Two-electron density-matrix bounds for Be₂⁺, (3e, 8o)

The bond length is set to 2.25 Å. H is the Coulomb Hamiltonian of 3 electrons in the 8 natural orbitals of a ²B₁u CASSCF/def2-SVP solution, with 2 inner orbitals (1 ag, 1 b₁u) kept full. This finite model is defined by its integrals in double precision, and its lower bounds say nothing about the continuum.

Orbitals (D2h labels; main atomic weights):
1 (ag): σ; Be 2s 90%, Be 2p 9%
2 (b₁u): σ*; Be 2s 92%, Be 2p 8%
3 (ag): σ; Be 2p 87%, Be 2s 9%
4 (b₂u), 5 (b₃u): π; Be 2p 97%
6 (b₂g), 7 (b₃g): π*; Be 2p 98%
8 (b₁u): σ*; Be 2p 88%

The determinant Φ with occupations |21000000⟩ and unpaired spins up lies at −28.8692 hartree. E is H's lowest doublet eigenvalue, in millihartree (mEh) from there, and −E will be called the correlation energy. How closely does each positivity condition bound E, and what does it forbid?

Energy bounds are rounded outwards (lower ones down, upper ones up). The gaps and percentages that follow come from the printed numbers, and are rounded up where marked ≤ and down where marked ≥.

⟨H⟩ is linear in the one- and two-electron density matrices (the moments), so its minimum under conditions that every state obeys is a lower bound, here certified in interval arithmetic. The minimizing moments are called the optimum. With annihilators a, occupations n = a†a and their total N, ⟨B†B⟩ ≥ 0 for any linear combination B of monomials aa (D), a†a† (Q) or a†a (G). For aaa (T1) or a†aa (T2), the three-electron terms cancel in ⟨B†B + BB†⟩ ≥ 0. With S_z = S = 1/2, the sum rules are ⟨X(N↑ − 2)⟩ = ⟨X(N↓ − 1)⟩ = ⟨XS₊⟩ = 0 for X = 1 or a†a. They fix 1 ↑↑, 2 ↑↓ and 0 ↓↓ electron pairs, and 15, 42 and 21 hole pairs. The 480 distinct moments fill blocks of these sizes.
operators | Ag | B₁g | B₂g | B₃g | Au | B₁u | B₂u | B₃u
D, Q, ΔS_z = 0 | 12 | 4 | 8 | 8 | 4 | 12 | 8 | 8
D, Q, ΔS_z = ±1 | 2 | 2 | 4 | 4 | 2 | 6 | 4 | 4
G, ΔS_z = 0 | 24 | 8 | 16 | 16 | 8 | 24 | 16 | 16
G, ΔS_z = ±1 | 12 | 4 | 8 | 8 | 4 | 12 | 8 | 8
T1, ΔS_z = ±1/2 | 32 | 24 | 28 | 28 | 24 | 32 | 28 | 28
T1, ΔS_z = ±3/2 | 6 | 8 | 7 | 7 | 8 | 6 | 7 | 7
T2, ΔS_z = ±1/2 | 112 | 72 | 92 | 92 | 72 | 112 | 92 | 92
T2, ΔS_z = ±3/2 | 32 | 24 | 28 | 28 | 24 | 32 | 28 | 28

H couples Φ by V = 77 mEh to a function with occupations |11100000⟩ that lies Δ = 330 above it, so those two alone reach about Δ/2 − √(V² + Δ²/4) = −17. Full CI (26 ²B₁u functions) gives a state Ψ with the leading weights |21000000⟩ 0.908, |11100000⟩ 0.038, |01020000⟩ 0.010, |01002000⟩ 0.010, |01200000⟩ 0.0084, |10001100⟩ 0.0083 and occupations 1.874, 0.980, 0.060, 0.029, 0.029, 0.011, 0.011, 0.007. Ψ proves E ≤ −48.6939 and is numerically exact, so a lower bound's gap to that is its own slack. Among cheaper upper bounds, CISD (17 functions) gives −47.49, with excitations counted by orbital occupations.

In the ladder, Pauli caps each spin orbital at one electron. An eigenvalue is the least value of a condition's mean square over B with coefficients of norm 1, and the last column has those below −10⁻⁵ of the next two conditions, at each optimum.
conditions | E ≥ | gap | gap over −E | seconds | eigenvalues
D | −89.5 | 40.8061 | 84% | 0.2 | Q −0.25, G −0.33
D+Pauli | −89.5 | 40.8061 | 84% | 0.2 | Q −0.25, G −0.33
DQ | −73.7 | 25.0061 | 51% | 0.3 | G −0.070, T1 −0.076
DG | −49.285 | 0.5911 | 1.2% | 0.4 | T1 −0.00020
DQG | −49.285 | 0.5911 | 1.2% | 0.4 | T1 −0.00020, T2 −0.0028
DQG+T1 | −49.281 | 0.5871 | 1.2% | 0.9 | T2 −0.0025
DQG+T2 | −48.6941 | 0.0002 | ≤ 0.00042% | 4.2 | –
DQG+T1+T2 | −48.6941 | 0.0002 | ≤ 0.00042% | 5.0 | –

The D+Pauli optimum violates Q, for example on orbitals 1 [σ] and 2 [σ*]. Take B₁ = a†₁↑a†₁↓ and B₂ = a†₂↑a†₂↓.
rounded mean of | Ψ | D+Pauli
B₁†B₁ = (1−n₁↑)(1−n₁↓) = 1 − n₁↑ − n₁↓ + n₁↑n₁↓ | 0.034 | 0.124
B₂†B₂ = (1−n₂↑)(1−n₂↓) = 1 − n₂↑ − n₂↓ + n₂↑n₂↓ | 0.021 | 0.123
B₁†B₂ = a₁↓a₁↑a†₂↑a†₂↓ = a†₂↑a†₂↓a₁↓a₁↑ | 0.000 | −0.314
In the last column the cross term's size exceeds the Cauchy–Schwarz limit √(0.124×0.123) = 0.123. For B = B₁ + B₂, ⟨B†B⟩ = 0.124 + 0.123 − 2×0.314 = −0.381, against 0.055 in Ψ. In all, Q closes 39% of the D+Pauli gap. Imposing this 2×2 block alone gives E ≥ −84.7, or 30% of the gain from Q. All of Q on these 2 orbitals gives E ≥ −84.7, or 30% of that gain.

The DQ optimum violates G, for example on orbital 1 [σ]. For B = a†₁↑a₁↓, B†B = (1−n₁↑)n₁↓ = n₁↓ − n₁↑n₁↓ has the mean 0.009 in Ψ, but −0.029 in that optimum. In all, G closes 98% of the DQ gap. Imposing this inequality alone gives E ≥ −73.0, or 2.9% of the gain from G.

Q adds next to nothing to DG.

T1 closes 0.7% of the DQG gap. Its eigenvalue −0.00020 at that optimum belongs to B = 0.51 a₃↑a₂↓a₁↑ + 0.37 a₃↑a₂↑a₁↓ − 0.32 a₄↓a₄↑a₂↑ − 0.32 a₅↓a₅↑a₂↑ + 0.24 a₇↑a₄↓a₁↑ + …

The DQG optimum violates T2, for example on orbitals 1 [σ], 2 [σ*] and 3 [σ]. Take B₁ = a†₃↓a₂↑a₁↑ and B₂ = a†₃↓a₃↑a₂↑ (braces are anticommutators).
rounded mean of | Ψ | DQG
{B₁†, B₁} = n₁↑n₂↑(1−n₃↓) + (1−n₁↑)(1−n₂↑)n₃↓ = n₃↓ + n₁↑n₂↑ − n₁↑n₃↓ − n₂↑n₃↓ | 0.9083 | 0.9079
{B₂†, B₂} = n₂↑n₃↑(1−n₃↓) + (1−n₂↑)(1−n₃↑)n₃↓ | 0.0066 | 0.0049
{B₁†, B₂} = −[n₂↑(1−n₃↓) − (1−n₂↑)n₃↓]a†₁↑a₃↑ = −(n₂↑ − n₃↓)a†₁↑a₃↑ | 0.0747 | 0.0738
In the last column the cross term's size exceeds the Cauchy–Schwarz limit √(0.9079×0.0049) = 0.0667. For B = B₁ − 10B₂, ⟨B†B + BB†⟩ = 0.9079 + 100×0.0049 − 20×0.0738 = −0.0781, against 0.0743 in Ψ. In all, T2 closes 99.97% of the DQG gap. Imposing this 2×2 block alone gives E ≥ −49.271, or 2.4% of the gain from T2. All of T2 on these 3 orbitals gives E ≥ −49.261, or 4.1% of that gain.

T2 closes 99.97% of the DQG+T1 gap. Its eigenvalue −0.0025 at that optimum belongs to B = 0.67 a†₂↑a₁↓a₁↑ − 0.38 a†₈↑a₃↑a₁↓ + 0.23 a†₈↑a₄↓a₄↑ + 0.23 a†₈↑a₅↓a₅↑ − 0.16 n₈↑a₈↓ + …

The optima's moments, here and above, are uncertified. In this selection, n with no arrow counts both spins, and S is an orbital's spin.
rounded mean of | Ψ | DQG+T1+T2 | DQG+T1 | DQG | DQ
n₁ | 1.874 | 1.874 | 1.871 | 1.871 | 1.818
n₂ | 0.980 | 0.980 | 0.977 | 0.977 | 0.896
n₃ | 0.060 | 0.060 | 0.059 | 0.059 | 0.096
n₄, n₅ | 0.029 | 0.029 | 0.031 | 0.031 | 0.061
n₆, n₇ | 0.011 | 0.011 | 0.011 | 0.011 | 0.021
n₈ | 0.007 | 0.007 | 0.008 | 0.008 | 0.026
a†₄↑a†₄↓a₁↓a₁↑ | −0.096 | −0.096 | −0.100 | −0.100 | −0.162
a†₃↑a†₃↓a₁↓a₁↑ | −0.087 | −0.087 | −0.086 | −0.086 | −0.101
a†₈↑a†₈↓a₁↓a₁↑ | −0.037 | −0.037 | −0.039 | −0.039 | −0.076
S₂·S₃ | −0.020 | −0.020 | −0.020 | −0.020 | −0.027
S₁·S₂ | −0.019 | −0.019 | −0.019 | −0.018 | 0.013

So −48.6941 ≤ E ≤ −48.6939. CISD provably holds at least 47.49/49.285 ≥ 96.3% of the correlation energy by DQG, and 47.49/48.6941 ≥ 97.5% by DQG+T1+T2.